Is there a gap in a qutrit chain with the moves 01 ↔ 21, 02 ↔ 10 and 11 ↔ 12 ↔ 20?

Each site of an infinite chain has the states |0⟩, |1⟩, |2⟩, and H = Σhᵢ, where hᵢ acts on 2 consecutive sites as P₁ + 2P₂ + P₃ + P₄, with orthogonal projectors on
P₁: 2|01⟩ − |21⟩
P₂: 2|02⟩ − |10⟩
P₃: 2|11⟩ − |12⟩ + |20⟩
P₄: |22⟩
Bound Δ, the infimum of the positive spectrum over all finite defects and domain walls between zero-energy states.

All bounds are rounded outwards (lower ones down, upper ones up). The percentage width comes from the printed bounds, as does the percentage after “at least”, which is rounded down.

Up to period 3, the repeating pattern on which no term acts is 0.

Upper bounds. H maps a finite defect in such patterns only to other shapes and positions of it, and any positive level among these is at least Δ (z is the Bloch phase per step, tried at ±1). A search of hundreds of defects for low levels gave this example:
- …000 21202 000… reaches more than 1000 shapes. Keeping 3, 10, 40, 200, 1000 of them, always adding the narrowest neighbour (widths up to 5, 5, 5, 6, 7), and minimizing ⟨H²⟩/⟨H⟩, which ignores zero modes, gives Δ ≤ 1.59, 0.619, 0.493, 0.470, 0.462, the last at z = −1.

On 3 sites, h₁+h₂ splits the strings on which it acts into connected classes:
the 18 strings connected to 001: eigenvalues 0 (×2), 0.00820, 0.0990, 0.445, 0.556, …
011 012 020 100 211 212 220: [[44,−10,10,0,−12,0,0], [−10,29,−5,0,0,−12,0], [10,−5,53,−24,0,0,0], [0,0,−24,12,0,0,0], [−12,0,0,0,26,−10,10], [0,−12,0,0,−10,11,−5], [0,0,0,0,10,−5,35]]/30, characteristic polynomial x(x − 1)(45x⁵ − 270x⁴ + 573x³ − 504x² + 153x − 2), eigenvalues 0, 0.0137, 0.617, 1, 1.30, …
222: 2

Lower bounds. Let εₘ be the least nonzero level of m consecutive terms with open ends. Terms more than 1 apart commute, so their products are ≥ 0, and ‖h‖ ≤ 2. Squaring the block and adding its translates, as Knabe did, then gives Δ ≥ (mεₘ − 2)/(m − 1), which no length below makes positive. More flexibly, a semidefinite program makes Σᵢⱼhᵢhⱼ/(m − |i − j|) − γΣhᵢ/m + Y⊗1 − 1⊗Y ≥ 0 on the block, where Y acts on the excited states of m − 1 terms, within each class of strings that they connect. Over all translates Y cancels and only distant products are missing, so H² ≥ γH and Δ ≥ γ.
m | largest matrix | εₘ ≥ | in the class of | unknowns in Y | γ | seconds
2 | 18 | 0.00819 | 001 | 4 | fails (≈ −0.98) | 0.01
3 | 79 | 0.00264 | 0001 | 158 | fails (≈ −0.11) | 0.07
4 | 241 | 0.00626 | 00001 | 3161 | 0.222 | 11

What mattered at m = 4. Each version of that inequality is limited by a worst block state (uncertified), whose products at distance 0, 1, … add up to about the best γ, in units of its energy. With Y = 0 it has 27, 54, 18, 1% of its energy on successive terms, whereas Y forces equal shares.
version | % of its energy in the leading parts of h | products by distance | γ
Y = 0 | P₂: 38, P₄: 29, P₃: 23, P₁: 10 | 1.378, −1.885, 0.116, 0.002 | none
no products beyond distance 1 | P₃: 71, P₄: 14, P₁: 10, P₂: 5 | 1.055, −1.123 | none
full | P₃: 80, P₄: 8, P₁: 7, P₂: 5 | 1.045, −1.042, 0.176, 0.044 | 0.222

So 0.222 ≤ Δ ≤ 0.462, a width of 52% of the upper bound. The level ε₄ ≤ 0.00627, with 19, 43, 27, 11% of its energy on successive terms, lies at least 97% below Δ: the ends put it inside the bulk gap.